The vertical singlet–triplet gap of benzothiazole, by partitioning

Benzothiazole, C₇H₅NS, has the SMILES c1ccc2scnc2c1, whose order numbers its heavy atoms. It is held planar, with these (y, z) in Å: C1 (−0.69, −1.81), C2 (0.72, −1.85), C3 (1.47, −0.67), C4 (0.79, 0.55), S5 (1.40, 2.15), C6 (−0.22, 2.75), N7 (−1.17, 1.87), C8 (−0.62, 0.59), C9 (−1.37, −0.60). Hydrogens lie on the outer bisectors, with C–H = 1.09 Å. Ĥ is the Coulomb Hamiltonian of 8 of its 10 valence π electrons (62 electrons in all are frozen) in 8 orbitals: π₂² π₃² π₄² π₅² of Hartree–Fock (RHF) in 6-31G, and the 4 virtual π combinations closest to the STO-3G space. Its rounded integrals define a finite-basis problem, not the continuum one. Energies are in mEh, with totals counted from E(RHF) = −719.768 Eh. The Fock levels are π₂ −479 (20% on C2), π₃ −424 (41% on S5), π₄ −332, π₅ −322, π₆ 165 (31% on C6), π₇ 217, π₈ 276 (28% on N7) and π₉ 445. Percentages are uncertified weights of orbitals on atoms and, below, of vectors in excitations i → a of the RHF determinant (only the largest are listed). The active orbitals are then relaxed to minimize the mean energy of the two states below (CASSCF), and keep their names.

Bound G = E(triplet) − E(singlet) between the lowest states of each spin in these orbitals (labels in Cs), from growing sets of perturbatively selected configurations. Bounds are rounded outwards. Widths are taken from the printed bounds; other table entries, intermediate steps and diagnostics use unrounded values.

As an exception, the bounds on G come from the printed bounds on the two energies. The Ritz bound U is rounded up.

Each set starts from the heaviest configuration in its spin's lowest state, as found by an untimed diagonalization. The kept configurations give a Ritz bound U, with residual r. Replacing Ĥ's block among the others by anything smaller gives a lower bound, as a small Schur complement. Two choices are a flat floor q, and a scaled diagonal U + κ(D − U), with D each configuration's mean energy. The best q and κ are found from that whole block, and proved by Cholesky factorizations. For small r, the scaled bound is usually about U − e₂/κ, where e₂ = Σr²/(D − U) is the second-order correction.

The singlet (1764 ¹A′ states) starts from RHF's occupations. Its largest second-order terms are 8.87 (π₄ π₅ → π₆ π₇), 4.62 (π₄² → π₇²) and 3.91 (π₅² → π₇²). With a residual norm of 234.99 and q = 109, the flat bound is 55.27 − √(53.73² + 234.99²) ≈ −185.8.
kept | ms | U | ‖r‖ | q | flat bound | e₂ | κ | scaled bound | state that limits κ
1 | 1700 | 1.6 | 235 | 109 | −185.8 | 73.8 | 0.23 | −161.1 | 18% π₄ → π₆
6 | 2500 | −15.8 | 209 | 111 | −171.6 | 51.6 | 0.26 | −141.4 | 16% π₄ → π₆
29 | 1500 | −42.5 | 169 | 119 | −165.6 | 30.3 | 0.32 | −125.5 | 16% π₄ → π₆
108 | 2400 | −71.3 | 91.2 | 168 | −114.9 | 5.92 | 0.46 | −86.1 | 18% π₅ → π₇
316 | 2000 | −75.9 | 59.7 | 249 | −90.2 | 2.22 | 0.56 | −80.4 | 2.0% π₂² π₃ → π₇ π₈²
796 | 2600 | −78.10 | 26.5 | 280 | −80.56 | 0.407 | 0.66 | −78.77 | 3.6% π₃ π₅² → π₇ π₈ π₉
With 316 kept, the scaled bound is 1.9 under the uncertified −78.549, and the flat one 12. Plain U − e₂ is no bound: with 1 kept it gives −72.2, above that −78.549.

The triplet (2352 ³A′ states) starts from π₅ → π₆. Left outside is a state that is 36% π₄ → π₇, too low for a useful κ. With a residual norm of 233.48 and q = 87, the flat bound is 140.07 − √(53.07² + 233.48²) ≈ −99.4.
kept | ms | U | ‖r‖ | q | flat bound | e₂ | κ | scaled bound | state that limits κ
1 | 2100 | 193.2 | 233 | 87 | −99.4 | – | – | – | 36% π₄ → π₇
9 | 1800 | 146.8 | 220 | 124 | −91.7 | – | – | – | 76% π₄ → π₇
36 | 4900 | 116.5 | 199 | 206 | −49.6 | 47.1 | 0.26 | −4.3 | 28% π₂ → π₇
131 | 3300 | 89.5 | 154 | 262 | −19.1 | 23.7 | 0.37 | 26.7 | 31% π₂ → π₇
399 | 5100 | 69.7 | 98.1 | 400 | 35.6 | 7.73 | 0.51 | 52.9 | 16% π₄ π₅ → π₇²
1063 | 7100 | 62.2 | 45.8 | 583 | 57.5 | 1.31 | 0.65 | 60.0 | 3.3% π₃ π₄² π₅ → π₆ π₇ π₈²
With 399 kept, the scaled bound is 7.8 under the uncertified 60.692, and the flat one 25. Plain U − e₂ is no bound: with 36 kept it gives 69.4, above that 60.692. Ignoring the signs outside the kept 399, as Gershgorin's discs do, would cut κ from 0.51 to −1.47.

Row by row, with the better lower bound, G lies in [−101.0, 354.3], [−75.9, 288.2], [38.2, 242.0], [98.0, 175.6], [128.8, 150.1] and [138.10, 140.97]. The last is [3.757, 3.836] eV, with a width of 2.1% of the uncertified |G| = 139.2 mEh. In this space the singlet is lower, as row 3 is the first to show.